A Peierls distortion of the spinless t–V model on a chain with four-rings and eight sites per cell at n = 1/2

Spinless fermions move on an infinite one-dimensional lattice with sites A, B, C, D, E, F, G and L in each cell. Each cell's bonds, with the far end's cell offset in brackets, are of four types:
  α: A–D, E–L
  β: A–E, E–A(1)
  γ: B–D, C–D, F–L, G–L
  δ: D–L, L–D(1)
Coordination numbers are 3 for A and E, 1 for B, C, F and G, and 5 for D and L.

  H = Σ_bonds [−t T_ij + V q_i q_j],

with T_ij = c†_i c_j + h.c. and q_i = n_i − ½. Here t = 1 and V = 2. There are n = 1/2 fermions per site, or 4 per cell, and e is the ground-state energy per site. A static distortion multiplies t by 1 + u on A–E, and by 1 − u on E–A(1), at an elastic cost Ku² per site, with |u| ≤ 1. For which K does the minimum of Φ = e(u) + Ku² provably lie at u ≠ 0, and where?

Bounds on e, Φ and |u| are rounded outwards (lower ones down, upper ones up), and the limits on K down. Gaps come from the printed numbers.

Lower bounds come from Anderson's argument. In a symmetry-averaged state equivalent terms have equal means, so one cell of H has the same mean as any cluster operator h with the same total coefficient for each type of term. That mean is at least the lowest level of h over all particle numbers, or the sum of these if several clusters share h. The equivalent sites are A ~ E, B ~ C ~ F ~ G and D ~ L. At u ≠ 0 only the symmetries that keep the distortion count, so some types split. The coefficients are optimized on the sites A0 D0 E0 F0 L0 A1 (I) and D0 E0 F0 G0 L0 D1 (II), and then on A0 D0 E0 F0 G0 L0 A1 B1 C1 D1 E1 L1 A2, there with T_ij and q_i q_j allowed on further pairs, in 4 s a point. Sites are named by position, so B1 is site B of cell 1. Upper bounds are from matrix-product states of bond dimension up to 56. The gap between the two is given relative to the energy 0.8604 that the undistorted trial state gains over uncorrelated sites, filled at random. These have energy 0.

At u = 0, with sites numbered from 1 as listed, the coefficients on six sites round to
  h on I = −0.02 T_12 − 0.47 T_35 − 1.01 T_13 − 0.99 T_36 − 0.13 T_45 − 0.11 T_25 + 0.49 q_1 q_2 + 3.16 q_3 q_5 + 2.19 q_1 q_3 + 1.81 q_3 q_6 − 0.06 q_4 q_5 − 0.47 q_2 q_5.
  h on II = −1.51 T_25 − 3.87(T_35 + T_45)/2 − 1.89(T_15 + T_56)/2 + 0.35 q_2 q_5 + 8.06(q_3 q_5 + q_4 q_5)/2 + 4.47(q_1 q_5 + q_5 q_6)/2.
With 0, 1, 2, … fermions the lowest levels are about 1.78, −2.510, −2.519, −2.519, −2.519, −2.510, 1.78 on I; 3.22, −4.970, −4.79, −4.34, −4.79, −4.970, 3.22 on II. The proved minima give e ≥ [−2.5195 − 4.9698]/8 ≥ −0.9362.

At u = 0.5, the coefficients on six sites round to
  h on I = −0.1 T_12 − 0.44 T_35 − 1.5 T_13 − 0.17 T_25 − 0.5 T_36 + 1.58 q_1 q_2 + 2.7 q_3 q_5 + 2 q_1 q_3 − 1.13 q_2 q_5 + 2 q_3 q_6.
  h on II = −1.46 T_25 − 4(T_35 + T_45)/2 − 0.83 T_15 − T_56 − 0.28 q_2 q_5 + 8(q_3 q_5 + q_4 q_5)/2 + 3.13 q_1 q_5 + 2 q_5 q_6.
The levels are about 1.79, −2.569, −2.573, −2.573, −2.573, −2.569, 1.79 on I; 3.21, −4.998, −4.999, −4.50, −4.999, −4.998, 3.21 on II. The proved minima give e ≥ [−2.5727 − 4.9993]/8 = −0.9465. A separate certificate, not shown, has less rounded coefficients, and its own minima over all particle numbers give −0.9464.

The table's other lower bounds, including all those on 13 sites, come from separate certificates that are not shown. Unless stated otherwise, what follows uses the better lower bound in each row.
u | lower bound, 6 sites | lower bound, 13 sites | upper bound | gap
0 | −0.9362 | −0.8638 | −0.8604 | 0.40%
0.1 | −0.9364 | −0.8681 | – | –
0.2 | −0.9375 | −0.8704 | −0.8635 | 0.80%
0.3 | −0.9395 | −0.8743 | −0.8672 | 0.83%
0.4 | −0.9425 | −0.8796 | −0.8723 | 0.85%
0.5 | −0.9464 | −0.8861 | −0.8785 | 0.88%
0.6 | −0.9512 | −0.8937 | −0.8858 | 0.92%
0.8 | −0.9634 | −0.9115 | −0.9028 | 1.0%
1 | −0.9786 | −0.9319 | – | –

The lattice distorts if some trial state has Φ below the lower bound at u = 0:
  u = 0.2: −0.8635 is too high
  u = 0.3: (−0.8638 + 0.8672)/0.3² proves it for K < 0.037
  u = 0.4: (−0.8638 + 0.8723)/0.4² proves it for K < 0.053
  u = 0.5: (−0.8638 + 0.8785)/0.5² proves it for K < 0.058
  u = 0.6: (−0.8638 + 0.8858)/0.6² proves it for K < 0.061
  u = 0.8: (−0.8638 + 0.9028)/0.8² proves it for K < 0.060
So u ≠ 0 for every K < 0.061. The bound from six sites would prove nothing. If the trial energy at u = 0 were exact, the limit would be 0.077.

A symmetry reverses u, and e is concave in u since H is linear in it. So between grid points e lies above the chords of the lower bounds. At K = 0.049 the best trial state has Φ ≤ −0.9028 + 0.049 × 0.8² ≤ −0.8714.
range of u | slope of the chord | Φ is at least | verdict
0 to 0.1 | −0.043 | −0.8677 | excluded
0.1 to 0.2 | −0.023 | −0.8685 | excluded
0.2 to 0.3 | −0.039 | −0.8699 | excluded
0.3 to 0.4 | −0.053 | −0.8718 | possible
0.4 to 0.5 | −0.065 | −0.8739 | possible
0.5 to 0.6 | −0.076 | −0.8761 | possible
0.6 to 0.8 | −0.089 | −0.8802 | possible
0.8 to 1 | −0.102 | −0.8829 | possible
Solving for the crossings, and rounding outwards, leaves 0.37 ≤ |u| ≤ 1.

At K = 0.034, u = 0.8 gives Φ ≤ −0.8810, which leaves 0.58 ≤ |u| ≤ 1. At K = 0.1, u = 0 gives Φ ≤ −0.8604, which leaves |u| ≤ 0.53. At K = 0.3, u = 0 gives Φ ≤ −0.8604, which leaves |u| ≤ 0.18.